Ten spin-polarized fermions on Haldane's sphere at 2l = 27 with dipolar repulsion

N = 10 spin-polarized fermions share the 28 orbitals of one Landau level on a sphere, a finite shell with l = 27/2. That is the value 2l = (5/2) N + 2 of the conjugate Read–Rezayi ν = 2/5 state. With n_m the number of pairs of angular momentum 2l − m (m odd), and Haldane's pseudopotentials V_m as coefficients,
H = 2.4217 n₁ + 0.3204 n₃ + 0.1487 n₅ + 0.0932 n₇ + 0.0673 n₉ + 0.0528 n₁₁ + 0.0439 n₁₃ + 0.0379 n₁₅ + 0.0339 n₁₇ + 0.031 n₁₉ + 0.0291 n₂₁ + 0.0277 n₂₃ + 0.027 n₂₅ + 0.0266 n₂₇.
These are the rounded values for 10/r³ in the n = 0 Landau level, with r the chord in magnetic lengths ℓ and radius √(27/2). There is no neutralizing background. Bound the ground-state energy E.

Bounds are rounded outwards (lower ones down, upper ones up), and the certificate's constant down. Gaps come from the printed numbers, and the shares of the excess are rounded to sum to 100%.

The 14 numbers n_m ≥ 0 sum to 45. Spread evenly over the pair states they give 19.41, the mean energy of all 1.3×10⁷ states. The occupations 1000001111000000001111000001 of the L_z orbitals give E ≤ 11.01. An unrestricted determinant (0.2 s) gives E ≤ 9.26. The best vector in 246,448 occupation states (13 s) gives E ≤ 5.67. Gaps to the best upper bound are given as shares of the 13.74 gained below that mean.

Minimizing ⟨H⟩ over mean n_m, under conditions that every state obeys, bounds E from below. The rank-k density multipole has the square G_k = 10 + 2 Σ R_k(m) n_m ≥ 0, where the 6j symbol in R_k(m) = 28(−1)^m{27/2 27/2 27−m; 27/2 27/2 k} makes it a polynomial in x = (27 − m)(28 − m)/391.5 − 1: R₁ = x, R₂ = (783 x² + 2 x − 261)/520.
With G₁ alone, the minimum 3.11 has n₇ = 45/13 and n₉ = 540/13, where R₁ ≈ 0.073, −0.126 and G₁ = 0. Dually, with rounded multipliers, every V_m ≥ 0.0837 + 0.1300 R₁, and Σ R_k n_m ≥ −5, so E ≥ 45·0.0837 − 5·0.1300 ≥ 3.11.
With G₁ and G₂ alone, the minimum 4.23 has n₅ ≈ 13.32, n₇ ≈ 21.24 and n₂₇ ≈ 10.44, where R₂ ≈ −0.372, −0.494, 1.000 and G₁ = G₂ = 0. Dually, again with rounded multipliers, every V_m ≥ 0.1270 + 0.1984 R₁ + 0.0979 R₂, so E ≥ 45·0.1270 − 5·0.2963 ≥ 4.23.
With G₁, …, G₃ alone, the minimum 5.02 has n₃ ≈ 3.32, n₅ ≈ 21.94, n₁₅ ≈ 8.57 and n₁₇ ≈ 11.16, where R₃ ≈ −0.424, −0.384, 0.363, 0.154 and G₁ = G₂ = G₃ = 0.
With G₁, …, G₄ alone, the minimum 5.14 has n₃ ≈ 4.49, n₅ ≈ 19.72, n₁₃ ≈ 2.10, n₁₅ ≈ 16.30 and n₂₇ ≈ 2.38, where R₄ ≈ −0.359, 0.071, −0.223, −0.410, 1.000 and G₁ = G₂ = G₃ = G₄ = 0.
Each row gives the bound, and the multipole that its minimum violates most, both from unrounded n_m.
conditions | E ≥ | gap | worst multipole | time
G_k, k ≤ 1 | 3.11 | 19% | G₂ = −33 | <1 ms
G_k, k ≤ 2 | 4.23 | 10% | G₁₇ = −26 | <1 ms
G_k, k ≤ 3 | 5.02 | 4.7% | G₁₅ = −6.3 | <1 ms
G_k, k ≤ 4 | 5.14 | 3.9% | G₇ = −11 | <1 ms
G_k, k ≤ 5 | 5.14 | 3.9% | G₇ = −11 | 1 ms
G_k, k ≤ 6 | 5.14 | 3.9% | G₇ = −11 | 1 ms
G_k, k ≤ 8 | 5.15 | 3.8% | G₁₄ = −4.6 | 2 ms
G_k, k ≤ 10 | 5.15 | 3.8% | G₁₄ = −4.6 | 2 ms
G_k, k ≤ 12 | 5.15 | 3.8% | G₁₄ = −4.6 | 3 ms
G_k, k ≤ 16 | 5.17 | 3.6% | all ≥ 0 | 5 ms

A rounded certificate for the full linear program subtracts
0.193 G₁ + 0.154 G₂ + 0.077 G₃ + 0.019 G₄ + 0.002 G₇ + 0.003 G₁₃ + 0.007 G₁₄ + 0.008 G₁₅ + 0.005 G₁₆
from H, leaving the constant −4.6800 and pair energies ≥ 0.2181. So E ≥ 45·0.2181 − 4.6800 ≥ 5.13. The best trial state's excess of 0.54 over that sits, by unrounded values, in G₃ (27%), G₄ (22%), G₂ (10%), G₁₅ (8%), G₁₄ (7%) and G₁₆ (6%), with the other 20% in smaller terms. The unrounded certificate, which isn't printed, proves the stronger 5.17.

For cubic O, O†O + OO† has no three-body part, so it constrains the n_m too. Its positivity for O = a†a†a† (T1: 36 blocks up to 5×5, 70 ms) leaves the bound as it is. Adding O = a†a†a (T2: 40 blocks up to 14×14, 0.1 s) gives 5.54 (gap 0.95%). In all, 5.54 ≤ E ≤ 5.67, with the lower bound from the run with T2, whose own certificate isn't printed.

The mean n_m for m ≤ 19 at each optimum, and the structure factor from all the unrounded n_m (uncertified):
m | x | spread evenly | linear program | + T1, T2 | best trial
1 | 0.79 | 6.31 | 0 | 0.00 | 0.002
3 | 0.53 | 5.83 | 4.97 | 8.93 | 10.01
5 | 0.29 | 5.36 | 18.06 | 8.60 | 6.52
7 | 0.07 | 4.88 | 1.41 | 4.75 | 4.55
9 | −0.13 | 4.40 | 0 | 3.15 | 4.27
11 | −0.31 | 3.93 | 0.34 | 3.12 | 4.12
13 | −0.46 | 3.45 | 4.61 | 3.92 | 3.81
15 | −0.60 | 2.98 | 9.52 | 3.67 | 3.32
17 | −0.72 | 2.50 | 2.08 | 3.47 | 2.74
19 | −0.82 | 2.02 | 1.16 | 2.29 | 2.16
G_k/10 for k = 1, …, 12, linear program: 0, 0, 0, 0, 2.56, 2.26, 0, 0.26, 1.23, 0.93, 1.80, 1.11.
+ T1, T2: 0.00, 0.03, 0.12, 0.47, 1.65, 1.53, 1.16, 1.01, 0.90, 0.80, 0.68, 0.57.
Best trial: 0.00, 0.03, 0.19, 0.60, 1.25, 1.57, 1.42, 1.13, 0.85, 0.66, 0.54, 0.48.

Adding ⟨H⟩ ≤ 5.67 and extremizing each quantity proves that every ground state has ⟨n₁⟩ ≤ 0.07, 8.67 ≤ ⟨n₃⟩ ≤ 10.37, 9.02 ≤ ⟨G₆⟩ ≤ 25.72 and G₁ ≤ 0.678. As L(L + 1) = 195.75 G₁, its angular momentum is L ≤ 11, out of a possible 90.